Young-diagram inequalities for an SU(3) strip with three sites, one square and four pentagons per cell

For each n ∈ ℤ, the sites aₙ, bₙ and cₙ have three states (colours), P swaps two sites, and

H = Σₙ [P(aₙ, bₙ) + P(aₙ, cₙ) + P(cₙ, bₙ₊₁) + P(bₙ, aₙ₊₁) + P(cₙ, cₙ₊₁)].

Bound the ground-state energy per cell, e, in exact rationals.

Bounds and percentage ranges are rounded outwards (lower ends down, upper ends up), but values after ≈ are rounded to the nearest. The gap and percentages come from the printed bounds.

Averaged over n, let x = ⟨P(aₙ, bₙ)⟩, y = ⟨P(aₙ, cₙ) + P(cₙ, bₙ₊₁)⟩/2, z = ⟨P(bₙ, aₙ₊₁)⟩ and u = ⟨P(cₙ, cₙ₊₁)⟩, so that e = x + 2y + z + u. A block here is two groups of sites, with one coupling inside each and one between them. The sum P(A) of all swaps in a group equals Σ(column − row) over the boxes of its Young diagram, which has at most three rows and is written by row lengths. The swaps across are P(A; B) = P(A ∪ B) − P(A) − P(B), and α⊗β → γ gives the diagrams of A, B and A ∪ B. A block's lowest level, averaged over its images under the lattice's symmetries, is a linear inequality on the means, and a linear program combines these.

Single bonds give x ≥ −1, y ≥ −1, z ≥ −1 and u ≥ −1, so e ≥ −1 − 2 − 1 − 1 = −5. Such blocks of three gain nothing in x, y, z and u alone.

Blocks of four sites:
- P(c₁, a₂; b₂, c₂) is least for [11]⊗[2] → [211], at −2 + 1 − 1 = −2, tied with [2]⊗[11] → [211] and [2]⊗[2] → [22], so x + 2y + u ≥ −2 (the last optimum had −4).
Then e = (x + 2y + u) + z ≥ −2 − 1 = −3. An optimal point is x = −1, y = 0, z = −1, u = −1. Such blocks of five or six gain nothing in x, y, z and u alone.

Bring in the uncoupled p = ⟨P(bₙ, cₙ) + P(cₙ, aₙ₊₁)⟩/2, q = ⟨P(aₙ, aₙ₊₁) + P(bₙ, bₙ₊₁)⟩/2 and r = ⟨P(bₙ, cₙ₊₁) + P(cₙ, aₙ₊₂)⟩/2, which must cancel in the end:
- P(a₁, b₂, c₂; b₁, c₁, a₂) + 2P(b₁, c₁, a₂) is least for [111]⊗[111] → [222], at (−3 + 3 + 3) + 2×(−3) = −3, tied with four others, so 2x + 3y + 2z + u + 4p + 2q + r ≥ −3.
- P(c₁, a₂, c₃; b₂, c₂, a₃) + 2P(b₂, c₂, a₃) is least for [111]⊗[111] → [222], at (−3 + 3 + 3) + 2×(−3) = −3, tied with four others, so x + 3y + 2z + 2u + 4p + q + 2r ≥ −3.
- 3P(b₁, b₂, c₂; a₂) − P(b₁, b₂, c₂) is least for [21]⊗[1] → [211], at 3(−2 − 0) − 0 = −6, tied with [3]⊗[1] → [31], so 3x + 3y + 3z − p − q − r ≥ −6.
- P(c₁, a₂, c₃; b₂, c₂, a₃) is least for [21]⊗[21] → [222], at −3 − 0 − 0 = −3, tied with [21]⊗[3] → [321], [3]⊗[21] → [321] and [3]⊗[3] → [33], so x + 3y + 2u + q + 2r ≥ −3.
- P(c₁, a₂, b₃, c₃; c₂) is least for [22]⊗[1] → [221], at −2 − 0 = −2, tied with [31]⊗[1] → [311], so y + u ≥ −1.
- P(b₁, a₃; a₂, b₂) is least for [11]⊗[2] → [211], at −2 + 1 − 1 = −2, tied with [2]⊗[11] → [211] and [2]⊗[2] → [22], so z + q ≥ −1.
Then e = (2/45)(2x + 3y + 2z + u + 4p + 2q + r) + (1/45)(x + 3y + 2z + 2u + 4p + q + 2r) + (4/15)(3x + 3y + 3z − p − q − r) + (4/45)(x + 3y + 2u + q + 2r) + (11/15)(y + u) + (1/15)(z + q) ≥ −2/15 − 1/15 − 8/5 − 4/15 − 11/15 − 1/15 = −43/15 ≈ −2.8667. An optimal point is x = −11/30, y = −17/30, z = −14/15, u = −13/30, p = 7/15, q = −1/15, r = 0.

All two-group blocks of up to six among seven consecutive sites (ordered a₁, b₁, c₁, a₂, …), with 12 unknowns, give e ≥ −811/290 ≈ −2.7966 from 8 inequalities, a separate certificate that is not printed. The uncoupled p, q and r were picked with hindsight, by trying subsets of the means in this program's certificate.

From above, take products of antisymmetrized blocks. A swap is −1 inside one, and between blocks its mean is the chance of equal colours. Periods of 1, 2, 3 and 4 cells were searched.
- Single sites, repeated every two cells: give colour 1 to a₁, a₂, colour 2 to b₁, c₁ and colour 3 to b₂, c₂. Then x = 0, y = 0, z = 0 and u = 0, so e ≤ 0.
- Pairs, repeated every two cells: antisymmetrize b₁a₂ in colours {1, 2} and c₁b₂ in colours {1, 2}; give colour 3 to a₁, c₂. Then x = (0 + 1/2)/2 = 1/4, y = (3×0 − 1)/4 = −1/4, z = (−1 + 0)/2 = −1/2 and u = 0, so e ≤ −3/4 = −0.75.
- Up to three sites, repeated every cell: antisymmetrize a₁b₁c₁ in a singlet. Then x = −1, y = (−1 + 1/3)/2 = −1/3, z = 1/3 and u = 1/3, so e ≤ −1.

Numerically, weighted clusters of 9 sites certify e ≥ −2.397 (0.7 s for the best cluster tried), and a matrix-product state of bond dimension 32 certifies e ≤ −2.150 (5 s). The gap between the rational bounds −811/290 (from all two-group blocks) and −1 is 1.80, about 47% of the best upper bound's depth below the infinite-temperature energy of 5/3. By the numerical bounds, the rational lower bound's own error is 22 to 36% of that gap.

The matrix-product state has x = −0.429, y = −0.372, z = −0.668, u = −0.310, p = 0.314, q = 0.205 and r = 0.205 (uncertified). Its excess over −43/15, which includes its own error, is the sum of each inequality's slack times its multiplier:

inequality | slack | multiplier | product
2x + 3y + 2z + u + 4p + 2q + r ≥ −3 | 1.251 | 2/45 | 0.056
x + 3y + 2z + 2u + 4p + q + 2r ≥ −3 | 1.370 | 1/45 | 0.030
3x + 3y + 3z − p − q − r ≥ −6 | 0.869 | 4/15 | 0.232
x + 3y + 2u + q + 2r ≥ −3 | 1.450 | 4/45 | 0.129
y + u ≥ −1 | 0.318 | 11/15 | 0.233
z + q ≥ −1 | 0.537 | 1/15 | 0.036

These products, from the rounded means, add up to 0.716.

With coupling J on the u bonds, e = x + 2y + z + Ju. Keep to coupled pairs. Other blocks then matter too:
- P(b₁, b₂, c₂; a₂) is least for [21]⊗[1] → [211], at −2 − 0 = −2, so x + y + z ≥ −2.

J | optimal x, y, z, u | e ≥
0 to 1 | 0, −1, −1, 0 | −3
1 to 4 | −1, 0, −1, −1 | −2 − J